Delsarte–Yudin and Cohn–Woo three-point bounds for 5 axes on ℝP² with the Gaussian core exp(−4r²)

N = 5 undirected axes in ℝ³ act as classical particles. Two at an angle θ have the distance r = sin θ. The energy E sums exp(−4r²) over all 10 pairs, and E₀ is its minimum.

Bounds are rounded outwards (lower ones down, upper ones up). The percentages that pairs and triples leave or close come from the printed bounds, and shares of the slack are rounded so that they add up.

With t = cos²θ, a pair has f(t) = exp(4t − 4). The zonal polynomials of ℝP² are P₁ = (3t − 1)/2, P₂ = (35t² − 30t + 3)/8, P₃ = (231t³ − 315t² + 105t − 5)/16, P₄ = (6435t⁴ − 12012t³ + 6930t² − 1260t + 35)/128, … By the addition theorem, each structure factor S_k = 1 + (2/5) Σ_pairs P_k(t) is a sum of squares. For h = Σ c_k P_k,
E = 12.5 c₀ − 2.5 h(1) + Σ_pairs (f − h) + 2.5 Σ_(k≥1) c_k S_k,
so E₀ ≥ 12.5 c₀ − 2.5 h(1) if h ≤ f and c₁, c₂, … ≥ 0.

Where should h touch f? The uniform moments are ⟨t^j⟩ = 1/3, 1/5, … If S₁ to S_m vanished, a particle's 4 partners would have Σ t^j = 5⟨t^j⟩ − 1 = 2/3, 0, … up to j = m. Rule m, the Gauss or Radau quadrature for these sums, puts w partners at each root t of a polynomial. As f's derivatives are nonnegative, its Hermite interpolant there is an h ≤ f. Each has c_k ≥ 0, and proves E₀ ≥ 2.5 Σ w f. The last column is the rule's own 1 + Σ w P_(m+1)(t), which no real configuration can make negative. All entries are calculated from the unrounded t and w.
m | polynomial | t (w) | f(t) | lower bound | S_(m+1)
1 | 6t − 1 | 1/6 (4) | 0.03567 | 0.3567 | 0.49
At m = 2, the rule has a root outside (0, 1). Rule 1 has S₃ = 2.2, S₄ = −0.036, S₅ = 1.3, S₆ = 1.5, S₇ = 0.14. Imposing S_k ≥ 0 up to k = 12 gives 0.3575.

The tangent at t = 0.2 is, to 5 decimals,
h = 0.04076 + 0.16305(t − 0.2)
= 0.00815 + 0.16305t
= 0.0625 + 0.1087 P₁.
Here f − h = (t − 0.2)² f⁽²⁾(ξ)/2 ≥ 0, h(1) = 0.1712 and E₀ ≥ 0.353.

Rule 1 needs equiangular axes with Σ_z (x·z)(z·y) = (5/3) x·y. Among the 3 triangles on a pair, positive minus negative products of cosines would number (−1/3)/√t = −0.8165, so 1.0918 would be positive, which isn't an integer. About one particle, each of its partners would see others at azimuthal cosines 0.29 (×1.092), −0.69 (×1.908), so (from the unrounded values) their structure factors on S¹ would start 0, 0, 1.6, −0.48, 3.26, 1.48, first negative at k = 4.

For three distinct particles x, y, z let u = x·y, v = x·z, p = y·z − uv and q = (1 − u²)(1 − v²). The zonal polynomials of the azimuths about x become Q₀ = 1, Q₁ = p, Q₂ = 2p² − q, Q₃ = 4p³ − 3pq, Q₄ = 8p⁴ − 8p²q + q², Q₅ = 16p⁵ − 20p³q + 5pq², … Averaged over triples, for i, j of the parity of k, M_k[i, j] = 3⟨u^i v^j Q_k⟩ + ⟨u^(i+j) (1 − u²)^k⟩ is positive semidefinite, by the same addition theorem, and the Gram determinant requires q ≥ p². A semidefinite program adds this up to total degree D, and interval arithmetic verifies its bound.
D | moments | nearest shells t (w) with w > 0.06, uncertified | lower bound | seconds
8 | 14 | 0 (0.3), 0.18 (3.6), 0.34 (0.1) | 0.3663 | 0.2
12 | 33 | 0 (0.1), 0.1 (0.8), 0.19 (3) | 0.3684 | 0.4
16 | 63 | 0.02 (0.3), 0.18 (3.6), 0.31 (0.1) | 0.3692 | 1.0
20 | 107 | 0.01 (0.4), 0.13 (0.4), 0.19 (3.1), 0.31 (0.1) | 0.3694 | 4.8
At D = 16 the partners aren't all resolved into sharp shells. Each t is a group's mean, and the rms spread about the means is 0.03.

The best of 1000 numerical descents has, numerically, the point group D5d and the same distances around every particle. Its pairs lie at t = 0.106 (×5), 0.243 (×5), where f = 0.02803, 0.04851 (at the unrounded t). Its verified energy gives 0.3694 ≤ E₀ ≤ 0.3827. Pairs alone leave 6.6% of the upper bound. Triples close 34.9% of that at D = 8, 43.3% at D = 12, 46.4% at D = 16 and 47.2% at D = 20, leaving 3.5%.

At D = 8 the gain over pairs (uncertified) falls to 38% without M₁, under 1% without M₂ and under 1% without M₄. It stays above 95% without any one of q ≥ p², M₀ and M₃. At D = 20, S₁ to S₅ are 0.016, 0.52, 2.0, 0.28, 0.97 in the relaxed optimum and 0.050, 0.49, 2.0, 0.28, 1.1 in the trial. On the trial, the certificate's slack comes from M₄ (58%), penalized triangles (22%), M₂ (7%), M₇ (7%) and smaller terms (6%).